The spin of five strongly repelling electrons on a seven-site cluster with 13 bonds

The seven sites have one orbital each, and the 13 bonds are 1–2–3–4–5–6, 1–4, 1–5, 1–6, 1–7, 2–5, 3–5, 4–7 and 5–7. The Hamiltonian is H = −t Σ hᵢⱼ + U Σ nᵢ↑nᵢ↓, where hᵢⱼ = Σσ (c†ᵢσ cⱼσ + h.c.) hops along a bond. Here t = −1, so energies are in units of |t|.

This finite Hubbard model holds five electrons, and E(S) is its lowest energy with total spin S. Which spin does the ground state have at large U, and from which U on can that be proved?

Each U that suffices for the proof is rounded up, as are bounds marked ≤. Ratios come from the printed numbers.

The one-electron levels are −2.21851, −1.73685, −1, −0.33282, 0.50323, 0.77234 and 4.01261. The fully polarized state fills the lowest five, for an energy of −4.7850 at any U. Let T be the hopping, P project on states with no doubly occupied site, and Q = 1 − P. At U = ∞ only PTP is left.

S | multiplets in P | in Q | lowest of T | lowest of PTP
1/2 | 105 | 385 | −8.9107 | −4.9085
3/2 | 84 | 140 | −7.5067 | −5.0279
5/2 | 21 | 0 | −4.7850 | −4.7850

The quartet wins at U = ∞, and since that state feels no repulsion, its energy E* ≈ −5.0279 is an upper bound at every U. For another spin, let γ be the height of PTP above E*, and κ the depth of T below E*, so that Q(H − E*)Q ≥ U − κ. With B = QTP, the Schur complement shows that this spin lies above E* once U > κ + ‖B(PTP − E*)⁻¹B†‖, and more crudely once U > κ + ‖B‖²/γ. For S = 1/2 the crude value is about 3.8828 + 24.00/0.1194. Keeping all of QHQ gives the exact U at which the spin passes E*. Each value is rounded up and verified (0.09 s in all), and covers every larger U. S = 5/2 has no states in Q, and stays above E*.

S | κ | γ | ‖B‖² | U that suffices: crude | with the resolvent | with all of QHQ
1/2 | 3.8828 | 0.1194 | 24.00 | 205 | 73.6 | 67.8

So the ground state is a quartet for every U ≥ 67.8. The crude test asks for 3.0 times that, and the resolvent for 1.09 times. The quartet's own energy is lower at finite U, and an upper bound found at one U holds for all smaller U. Using it in place of E* extends the proof a step at a time.

from U | E(3/2) ≤ | first other spin to reach it | proved down to U
67.8 | −5.1027 | 1/2 | 41.9
41.9 | −5.1486 | 1/2 | 33.9
33.9 | −5.1767 | 1/2 | 30.4
30.4 | −5.1936 | 1/2 | 28.6
28.6 | −5.2039 | 1/2 | 27.7

Together these prove S = 3/2 for all U ≥ 27.7, and one more step would gain under 3%. Uncertified values of E(S) − E*, for the spins that depend on U, are:

U | S = 1/2 | S = 3/2
2 | −2.437 | −1.553
5 | −1.351 | −0.878
10 | −0.685 | −0.483
20 | −0.289 | −0.250
50 | −0.043 | −0.101
100 | 0.039 | −0.051
200 | 0.079 | −0.025

Other electron numbers N < 7 go the same way.

N | E* | other S | κ | γ | ‖B‖² | U with the resolvent | with all of QHQ
2 | −3.9554 (S = 1) | 0 | 0.4816 | 0.1395 | 17.21 | 13.9 | 9.41
3 | −5.0211 (S = 1/2) | 3/2 | −0.0657 | 0.0657 | 0.00 | 0 | 0
4 | −5.4069 (S = 1) | 0 | 2.5038 | 0.0505 | 22.88 | 133 | 128
4 | the same | 2 | −0.1187 | 0.1187 | 0.00 | 0 | 0
6 | −4.0126 (S = 3) | 0 | 5.8981 | 0.5812 | 25.58 | 27.4 | 20.1
6 | the same | 1 | 5.2309 | 0.3354 | 24.57 | 30.4 | 23.8
6 | the same | 2 | 2.9909 | 0.1164 | 18.61 | 37.1 | 32.6